Charge transfer with five strictly correlated electrons on 9 sites of a triangular lattice

A finite lattice model has five electrons, at most one per site. Along two unit vectors at 60°, the sites are A (1,0), B (3,0), C (1,1), D (2,1), E (3,1), F (0,2), G (1,2), H (2,2), J (1,3):

  A   B
   C D E
  F G H
     J

The gate-screened pair energy 200(1/r − 1/√(r² + 36)) is rounded to w = 167, 83, 68, 45, 37 at squared distances r² = 1, 3, 4, 7, 9. For 0 ≤ x ≤ 0.85 the mean occupations are ρ = A 0.25, B 0.7, C 0.15 + x, D 1 − x, E 0.4, F 0.55, G 0.4, H 0.9, J 0.65. A plan is a mixture of configurations (lists of occupied sites) with these means, and V(x) is the least mean repulsion of any plan.

The pair energies are
   B   C   D   E   F   G   H   J
A 68 167  83  45  83  68  45  37
B     83 167 167  45  68  83  45
C        167  68 167 167  83  68
D            167  83 167 167  83
E                 45  83 167  68
F                    167  68  83
G                        167 167
H                            167

Lower bounds. For a potential u on the sites, let c be the least of repulsion minus summed u over the 126 configurations. Averaging over a plan gives V(x) ≥ c + Σ u_i ρ_i(x), a line of slope u_C − u_D. Each u below is optimal at the stated x, and a configuration that attains c is in brackets.
1. At x = 0, u = (0, 214, 237, 474, 306, 115, 344, 344, 153) has c = 1159 − 1468 = −309 (ADEGH) and Σuρ = 1391.65 − 237x, so V ≥ 1082.65 − 237x.
2. At x = 0.85, u = (0, 76, 237, 316.5, 137, 95.5, 301.5, 270.5, 99) has c = 999 − 885 = 114 (ABCGH) and Σuρ = 940.975 − 79.5x, so V ≥ 1054.975 − 79.5x.
3. Lines 1 and 2 cross at x ≈ 0.18, where u = (0, 92, 229, 344, 176, 107, 313, 313, 122) has c = 953 − 940 = 13 (ADEFH) and Σuρ = 1058.2 − 115x, so V ≥ 1071.2 − 115x.
4. Lines 1 and 3 cross at x ≈ 0.09, where u = (0, 199, 237, 459, 291, 115, 329, 329, 138) has c = 1159 − 1408 = −249 (ADEGH) and Σuρ = 1330.9 − 222x, so V ≥ 1081.9 − 222x.
5. Lines 2 and 3 cross at x ≈ 0.46, where u = (0, 92, 222, 321, 153, 100, 291, 275, 100) has c = 777 − 674 = 103 (ADEFJ) and Σuρ = 963.8 − 99x, so V ≥ 1066.8 − 99x.
6. Lines 3 and 5 cross at x ≈ 0.28, where u = (0, 92, 229, 336, 168, 107, 305, 297, 114) has c = 953 − 908 = 45 (ADEFH) and Σuρ = 1024.2 − 107x, so V ≥ 1069.2 − 107x.
7. Lines 2 and 5 cross at x ≈ 0.61, where u = (0, 76, 230, 313, 137, 92, 291, 267, 92) has c = 999 − 864 = 135 (ABCGH) and Σuρ = 922.6 − 83x, so V ≥ 1057.6 − 83x.
8. Lines 5 and 7 cross at x ≈ 0.58, where u = (0, 84, 230, 321, 145, 100, 299, 275, 100) has c = 968 − 865 = 103 (ADEGJ) and Σuρ = 959.4 − 91x, so V ≥ 1062.4 − 91x.

Upper bounds. At both ends, and wherever the highest line changes, a plan attains it:
x = 0: 0.4 BDFHJ + 0.25 ADEGH + 0.1 BCDHJ + 0.1 BDFGH + 0.05 BDEFJ + 0.05 BDEGJ + 0.05 CDEHJ costs 0.4·991 + 0.25·1159 + 0.1·1113 + 0.1·1182 + 0.05·953 + 0.05·1182 + 0.05·1205 = 1082.65.
Lines 1 and 4, x = 0.75/15 = 0.05: 0.45 BDFHJ + 0.25 ADEGH + 0.1 BCDHJ + 0.05 BCEGH + 0.05 BDEFJ + 0.05 BDFGH + 0.05 CDEGJ costs 0.45·991 + 0.25·1159 + 0.1·1113 + 0.05·1136 + 0.05·953 + 0.05·1182 + 0.05·1205 = 1070.8.
Lines 4 and 3, x = 10.7/107 = 0.1: 0.45 BDFHJ + 0.15 ADEGH + 0.1 ADEGJ + 0.1 BCDHJ + 0.1 BCEGH + 0.05 BDFGH + 0.05 CDEFH costs 0.45·991 + 0.15·1159 + 0.1·968 + 0.1·1113 + 0.1·1136 + 0.05·1182 + 0.05·1182 = 1059.7.
Lines 3 and 6, x = 2/8 = 0.25: 0.3 BDFHJ + 0.25 BCEGH + 0.15 ADFHJ + 0.1 ADEGJ + 0.1 BCDHJ + 0.05 BDFGH + 0.05 CDEFH costs 0.3·991 + 0.25·1136 + 0.15·899 + 0.1·968 + 0.1·1113 + 0.05·1182 + 0.05·1182 = 1042.45.
Lines 6 and 5, x = 2.4/8 = 0.3: 0.3 BCEGH + 0.25 BDFHJ + 0.2 ADFHJ + 0.1 BCDHJ + 0.05 ADEGJ + 0.05 BDFGH + 0.05 CDEFJ costs 0.3·1136 + 0.25·991 + 0.2·899 + 0.1·1113 + 0.05·968 + 0.05·1182 + 0.05·999 = 1037.1.
Lines 5 and 8, x = 4.4/8 = 0.55: 0.3 BCEGH + 0.25 BCFHJ + 0.2 ADFHJ + 0.1 BCDHJ + 0.05 ADEGJ + 0.05 BDFGH + 0.05 CDEFJ costs 0.3·1136 + 0.25·892 + 0.2·899 + 0.1·1113 + 0.05·968 + 0.05·1182 + 0.05·999 = 1012.35.
Lines 8 and 7, x = 4.8/8 = 0.6: 0.3 BCEGH + 0.3 BCFHJ + 0.15 ADFHJ + 0.1 BCDHJ + 0.05 ADEGJ + 0.05 ADFGH + 0.05 CDEFJ costs 0.3·1136 + 0.3·892 + 0.15·899 + 0.1·1113 + 0.05·968 + 0.05·1098 + 0.05·999 = 1007.8.
Lines 7 and 2, x = 2.625/3.5 = 0.75: 0.45 BCFHJ + 0.15 ACEGH + 0.15 BCEGH + 0.1 BCDHJ + 0.05 ADEGJ + 0.05 ADFGH + 0.05 CDEFJ costs 0.45·892 + 0.15·1060 + 0.15·1136 + 0.1·1113 + 0.05·968 + 0.05·1098 + 0.05·999 = 995.35.
x = 0.85: 0.45 BCFHJ + 0.2 ACEGH + 0.1 BCEGH + 0.1 CDEFJ + 0.05 ABCGH + 0.05 BCDHJ + 0.05 BCGHJ costs 0.45·892 + 0.2·1060 + 0.1·1136 + 0.1·999 + 0.05·999 + 0.05·1113 + 0.05·1098 = 987.4.
Mixing neighbouring plans attains it in between, so V is exact throughout. Its greatest sag below its end-to-end chord is 12.19, and relative to that the largest gap was 82% with 2 lines, 24% with 3 or 4, 4.1% with 5 or 6 and 1.6% with 7.

At a kink two potentials are optimal, so their difference stops a combination of counts n from fluctuating:
x | slope | in every optimal plan
0.05 | −237 → −222 | n(ACF) = 1
0.1 | −222 → −115 | 16n(A) + 8n(CF) − 91n(B) − 99n(DE) = −182, and also n(BDE) = 2
0.25 | −115 → −107 | n(ABCF) − n(H) = 1
0.3 | −107 → −99 | 15n(AB) + 8n(CF) + n(GJ) − 7n(H) = 17, and also n(DEH) = 2
0.55 | −99 → −91 | n(CG) − n(BE) = 0
0.6 | −91 → −83 | n(AC) = 1
0.75 | −83 → −79.5 | 3n(G) + 2n(CJ) + n(DFH) = 6
For any bias b between −222 and −115, V(x) − bx is least at x = 0.1.